Testing a bound from the variance for a well with exponential walls

(a) A particle on the line has H = −d²/dx² + V with V = 4e^(−2x) − 9e^(−x) + (1/4)e^x + 4e^(2x) (ħ²/2m = 1). E₀ is its lowest energy. Put y = e^(−x) > 0, so that y′ = −y and V = 4y² − 9y + 1/(4y) + 4/y². The state ψ = φ = y^(9/2) e^(−3y) has mean energy η and variance σ². Let C = η − σ. Prove or refute the claim E₀ ≥ C.
(b) A particle on the line has H = −d²/dx² + V with V = 4e^(−2x) − 9e^(−x) + 4e^x + 4e^(2x) (ħ²/2m = 1). Put y = e^(−x) > 0, so that y′ = −y and V = 4y² − 9y + 4/y + 4/y². The state ψ = φ = y⁵ e^(−3y) has mean energy η and variance σ². The rest is as in (a).
(c) A particle on the line has H = −d²/dx² + V with V = 4e^(−2x) − 9e^(−x) + 9e^x + 4e^(2x) (ħ²/2m = 1). Put y = e^(−x) > 0, so that y′ = −y and V = 4y² − 9y + 9/y + 4/y². The state ψ = φ = y⁵ e^(−3y) has mean energy η and variance σ². The rest is as in (a).

Bounds are rounded outwards (lower ones down, upper ones up), energy variances are rounded up, and in the proof C is rounded towards E₀. Gaps and percentages come from the rounded numbers as printed.

(a) For ψ = φ = y^(9/2) e^(−3y), (H + 81/4)ψ = (−5y² + 21y + 1/(4y) + 4/y²)φ. Averaging over the normalized φ², ⟨yⁿ⁺¹⟩/⟨yⁿ⟩ = (n + 9)/6, so ⟨1/y⁴⟩ = 27/35, ⟨1/y³⟩ = 9/14, ⟨1/y²⟩ = 9/14, ⟨1/y⟩ = 3/4, ⟨y⟩ = 3/2, ⟨y²⟩ = 5/2, ⟨y³⟩ = 55/12 and ⟨y⁴⟩ = 55/6. Then
  (ψ, (H + 81/4)ψ) = ⟨−5y² + 21y + 1/(4y) + 4/y²⟩ = −25/2 + 63/2 + 3/16 + 18/7 = 2437/112
  ‖(H + 81/4)ψ‖² = ⟨25y⁴ − 210y³ + 441y² − 5y/2 − 59/2 + 168/y + 1/(16y²) + 2/y³ + 16/y⁴⟩ = 1375/6 − 1925/2 + 2205/2 − 15/4 − 59/2 + 126 + 9/224 + 9/7 + 432/35 = 228281/480
so η = −81/4 + 2437/112 = 169/112 and σ² = 228281/480 − (2437/112)² < 2.14. Exactly, σ² = 401617/188160, so C = 169/112 − √(401617/188160) < 0.05. Some point of the spectrum lies within σ of η, but it need not be the lowest.

For real W(x), integrating ‖ψ′ + Wψ‖² by parts gives H = A†A + U, with A = d/dx + W and U = V + W′ − W². As A†A ≥ 0, E₀ ≥ inf U, and a number lies under U if the difference can be written with no negative term. With W = by + a/y, U = (4 − b²)y² − (b + 9)y − 2ab + (a + 1/4)/y + (4 − a²)/y², and inf U is largest near a = 2.00 and b = −1.11. For W = 2/y − y,
  W′ = y + 2/y and W² = y² − 4 + 4/y²
  U = 3y² − 8y + 4 + 9/(4y)
  y(U − 1/4) = 3y³ − 8y² + 15y/4 + 9/4 = (y − 3/2)²(3y + 1) ≥ 0
so E₀ ≥ 1/4 = 0.25. That exceeds C, so the claim is true here. From above, E₀ ≤ η.

So 0.25 ≤ E₀ ≤ 1.51, a gap of 32% of the zero-point energy (3.98). Numerically (uncertified) E₀ ≈ 1.416. On the same scale the lower bound misses it by 29%, and the upper by 2.4%. C ≈ 0.048 lies below the numerical E₀ by 34% of that scale. The next level is near 9.67, against η ≈ 1.51.

(b) For ψ = φ = y⁵ e^(−3y), (H + 25)ψ = (−5y² + 24y + 4/y + 4/y²)φ. Averaging over the normalized φ², ⟨yⁿ⁺¹⟩/⟨yⁿ⟩ = (n + 10)/6, so ⟨1/y⁴⟩ = 3/7, ⟨1/y³⟩ = 3/7, ⟨1/y²⟩ = 1/2, ⟨1/y⟩ = 2/3, ⟨y⟩ = 5/3, ⟨y²⟩ = 55/18, ⟨y³⟩ = 55/9 and ⟨y⁴⟩ = 715/54. Then
  (ψ, (H + 25)ψ) = ⟨−5y² + 24y + 4/y + 4/y²⟩ = −275/18 + 40 + 8/3 + 2 = 529/18
  ‖(H + 25)ψ‖² = ⟨25y⁴ − 240y³ + 576y² − 40y + 152 + 192/y + 16/y² + 32/y³ + 16/y⁴⟩ = 17875/54 − 4400/3 + 1760 − 200/3 + 152 + 128 + 8 + 96/7 + 48/7 = 327445/378
so η = −25 + 529/18 = 79/18 and σ² = 327445/378 − (529/18)² = 5783/2268. So C = 79/18 − √(5783/2268) < 2.793.

With W = by + a, U = (4 − b²)y² − (2ab + b + 9)y − a² + 4/y + 4/y², and inf U is largest near a = 2.89 and b = −2.00. For W = 3 − 2y,
  W′ = 2y and W² = 4y² − 12y + 9
  U = 5y − 9 + 4/y + 4/y²
  y²(U − 23/8) = 5y³ − 95y²/8 + 4y + 4 = (y − 7/5)²(5y + 2) + (1/8)(y − 4/5)² ≥ 0
so E₀ ≥ 23/8 = 2.875. That exceeds C, so the claim is true here. From above, E₀ ≤ η.

So 2.875 ≤ E₀ ≤ 4.389, a gap of 35% of the zero-point energy (4.33). Numerically (uncertified) E₀ ≈ 4.2247. On the same scale the lower bound misses it by 31%, and the upper by 3.8%. C ≈ 2.7921 lies below the numerical E₀ by 33% of that scale. The next level is near 13.1, against η ≈ 4.39.

(c) For ψ = φ = y⁵ e^(−3y), (H + 25)ψ = (−5y² + 24y + 9/y + 4/y²)φ. Averaging over the normalized φ², ⟨yⁿ⁺¹⟩/⟨yⁿ⟩ = (n + 10)/6, so ⟨1/y⁴⟩ = 3/7, ⟨1/y³⟩ = 3/7, ⟨1/y²⟩ = 1/2, ⟨1/y⟩ = 2/3, ⟨y⟩ = 5/3, ⟨y²⟩ = 55/18, ⟨y³⟩ = 55/9 and ⟨y⁴⟩ = 715/54. Then
  (ψ, (H + 25)ψ) = ⟨−5y² + 24y + 9/y + 4/y²⟩ = −275/18 + 40 + 6 + 2 = 589/18
  ‖(H + 25)ψ‖² = ⟨25y⁴ − 240y³ + 576y² − 90y + 392 + 192/y + 81/y² + 72/y³ + 16/y⁴⟩ = 17875/54 − 4400/3 + 1760 − 150 + 392 + 128 + 81/2 + 216/7 + 48/7 = 202715/189
so η = −25 + 589/18 = 139/18 and σ² = 202715/189 − (589/18)² = 4133/2268. So C = 139/18 − √(4133/2268) < 6.373.

With W = ky + b + a/y, U = (4 − k²)y² − (2bk + k + 9)y − 2ak − b² + (−2ab + a + 9)/y + (4 − a²)/y², and inf U is largest near a = 2.00, b = 2.02 and k = −2.00. For W = −2y + 2 + 2/y,
  W′ = 2y + 2/y and W² = 4y² − 8y − 4 + 8/y + 4/y²
  U = y + 4 + 3/y
  y(U − 52/7) = y² − 24y/7 + 3 = (y − 12/7)² + 3/49 ≥ 0
so E₀ ≥ 52/7 > 7.428. That exceeds C, so the claim is true here. From above, E₀ ≤ η.

So 7.428 ≤ E₀ ≤ 7.723, a gap of 6.2% of the zero-point energy (4.73). Numerically (uncertified) E₀ ≈ 7.6658. On the same scale the lower bound misses it by 5.0%, and the upper by 1.2%. C ≈ 6.3723 lies below the numerical E₀ by 27% of that scale. The next level is near 17.3, against η ≈ 7.72.